Temple's inequality for a well between two plateaus

A particle on the line has H = −d²/dx² + V with V = −tanh³x + 12 tanh²x + 4 tanh x (ħ²/2m = 1). E₀ is its lowest energy. Enclose E₀ from the mean and variance of H in simple states, with a proved bound on the next level.

Bounds are rounded outwards (lower ones down, upper ones up), ρ is rounded down, and energy variances are rounded up. Gaps and percentages come from the rounded numbers as printed.

Put t = tanh x ∈ (−1, 1), so that t′ = 1 − t² and V = −t³ + 12t² + 4t, which tends to 9 on the left and 15 on the right.

Let E₁ be the bottom of the rest of the spectrum. The Rosen–Morse potential V₀ = 12t² + 3t has levels eₙ = 12 − (3 − n)² − (9/4)/(3 − n)² while 3 − n > √6/2, and a continuum from 9. Since
  V − V₀ + 2/5 = −t³ + t + 2/5 = (t + 3/5)²(11/10 − t) + (1/10)(t + 1/5)² ≥ 0
min–max gives E₁ ≥ 119/16 − 2/5 = 563/80.

If E₁ ≥ ρ, then (H − E₀)(H − ρ) ≥ 0, so a state of mean energy η < ρ and variance σ² gives Temple's bounds η − σ²/(ρ − η) ≤ E₀ ≤ η. Take ρ = 7.

For ψ = (1 − t/8)φ with φ = e^(−x/2) sech³x, (H − 3)ψ = (t⁴/8 + t/32 − 3/8)φ. Averaging over the normalized φ², (n + 6)⟨tⁿ⁺¹⟩ = n⟨tⁿ⁻¹⟩ − ⟨tⁿ⟩, so ⟨t⟩ = −1/6, ⟨t²⟩ = 1/6, ⟨t⁴⟩ = 1/16, ⟨t⁵⟩ = −1/32 and ⟨t⁸⟩ = 7/384. Then
  ‖ψ‖² = ⟨t²/64 − t/4 + 1⟩ = 1/384 + 1/24 + 1 = 401/384
  (ψ, (H − 3)ψ) = ⟨−t⁵/64 + t⁴/8 − t²/256 + 5t/64 − 3/8⟩ = 1/2048 + 1/128 − 1/1536 − 5/384 − 3/8 = −779/2048
  ‖(H − 3)ψ‖² = ⟨t⁸/64 + t⁵/128 − 3t⁴/32 + t²/1024 − 3t/128 + 9/64⟩ = 7/24576 − 1/4096 − 3/512 + 1/6144 + 1/256 + 9/64 = 3413/24576
so η = 3 + (−779/2048)/(401/384) = 16911/6416 and σ² = (3413/24576)/(401/384) − (2337/6416)² < 0.000313. Thus E₀ ≥ 16911/6416 − 0.000313/(7 − 16911/6416) > 2.635682.

So 2.635682 ≤ E₀ ≤ 2.635755, a gap of 0.0025% of the zero-point energy (2.96). Numerically (uncertified) E₀ ≈ 2.6356968. On the same scale the lower bound misses it by 0.00050%, and the upper by 0.0020%. With the numerical E₁ ≈ 7.376 for ρ, this state would give about 2.6356883 (uncertified).